The best shape of cluster for the Kondo lattice model on the square lattice at n = 2/3

Spin-½ electrons move on an infinite two-dimensional lattice. Each site i also has a localized spin ½, labelled i′. The bond vectors, in the lattice basis, are (1,0), (0,1). Each site has four bonds.

  H = −Σ_bonds t T_ij + Σ_sites J_K S_i·S_i′,

with T_ij = Σ_σ (c†_iσ c_jσ + h.c.), n_i = n_i↑ + n_i↓ and S_i the spin at i. Here t = 1 and J_K = 0.5. There are n = 2/3 electrons per site, and e is the ground-state energy per site.

Which of these clusters of four sites gives the highest lower bound on e? Sites are named by position, so 10 is the site at (1,0).
  (a) 01 02 10 11
  (b) 00 01 02 11
  (c) 00 01 10 11

Bounds are rounded outwards (lower ones down, upper ones up). Gaps come from the printed numbers.

Averaging a ground state over the lattice's symmetries keeps its energy and gives equivalent terms equal means. So if a cluster operator h has the same total coefficient, for each type of term, as one cell of H − μ Σ n_i, then e − (2/3)μ = ⟨h⟩, which is at least the lowest level λ of h over all sectors of particle number and Sᶻ. Each bound has its own best μ, and a cluster's means refer to a mixture of the lowest states of h with the right density. A cell has two bonds, so with the sites numbered as listed, equal weights are:
cluster | bonds | shape | weight of a bond | of a site
(a) | 12 14 34 | path | 2/3 | 1/4
(b) | 12 23 24 | star | 2/3 | 1/4
(c) | 12 13 24 34 | 4-ring | 1/2 | 1/4

Upper bounds come from trial states. Uncorrelated sites, filled at random so as to minimize just the on-site terms, have energy −0.25. A Fermi sea among frozen local spins (hardly any net spin) gives e ≤ −1.5031. Separate strips holding 3/4 of the bonds, in matrix-product states of bond dimension 50, give e ≤ −1.2974. A gap is the distance from a lower bound to −1.5031, relative to the energy −0.25 + 1.5031 = 1.2531 gained over the uncorrelated sites.

Each bound is at its best μ. N lists the particle numbers in one optimal mixture, with uncertified probabilities.
cluster | equal weights | optimized weights | gap | N | seconds
(a) | −2.4714 | −2.3768 | 70% | 2 (0.33), 3 (0.67) | 0.2
(b) | −2.3764 | −2.1868 | 55% | 2 (0.74), 3 (0.08), 4 (0.05), 5 (0.04), 6 (0.09) | 0.3
(c) | −2.0503 | −2.0503 | 44% | 2 (0.33), 3 (0.67) | 0.2

Cluster (c) is best either way. Here a cluster with more bonds always gives the better optimized bound. Reweighting helps (b) most, by 0.1896.

The weights of (a), at μ = −1.98, round to
  h = −1.11(T_12 + T_34)/2 − 0.89 T_14 + 0.48(S_1·S_1′ + S_4·S_4′)/2 + 0.02(S_2·S_2′ + S_3·S_3′)/2 + 1.58(n_1 + n_4)/2 + 0.4(n_2 + n_3)/2.
With 0, 1, 2, … electrons the lowest levels are about 0.00, −0.61, −1.059, −1.056, −1.027, −0.45, 0.22, 1.98, 3.96. The proved minimum gives e ≥ −1.0588 − 1.98 × 2/3 = −2.3788. A separate certificate, not shown, has less rounded coefficients, and its own minimum over all particle numbers gives −2.3768.

The weights of (b), at μ = −0.83, round to
  h = −2(T_12 + T_23 + T_24)/3 + 0.5 S_2·S_2′ + 0.83 n_2.
The levels are about 0.00, −0.95, −1.633, −1.633, −1.633, −1.633, −1.633, −0.24, 1.66. The proved minimum gives e ≥ −1.6335 − 0.83 × 2/3 ≥ −2.1869. Keeping more decimals of the minimum gives −2.1868.

For (c) the weights, at μ = −0.26, round to
  h = −2(T_12 + T_13 + T_24 + T_34)/4 + 0.5(S_1·S_1′ + S_2·S_2′ + S_3·S_3′ + S_4·S_4′)/4 + 0.26(n_1 + n_2 + n_3 + n_4)/4.
The levels are about 0.00, −0.98, −1.876, −1.877, −1.873, −1.75, −1.62, −0.59, 0.52. The proved minimum gives e ≥ −1.8772 − 0.26 × 2/3 ≥ −2.0506. A separate certificate with less rounded coefficients gives −2.0503.

The gap 0.5472 of (c) splits among the terms of H by the difference of their uncertified means:
term | coefficient per site | mean in the bound | in the best trial state | part of the gap
T_ij | −2 | 0.9955 | 0.7486 | 0.494
S_i·S_i′ | 0.5 | −0.1187 | −0.0118 | 0.053

Two shapes can share H, each adding its own λ. Pairing (c) with (a) or (b) gains nothing at this precision.

Result: −2.0503 ≤ e ≤ −1.5031, a gap of 44%. The lower bound comes from the separate certificate for cluster (c).

With J_K tripled, the optimized bounds become (a) −2.4659, (b) −2.2814 and (c) −2.2122, so the lead is unchanged.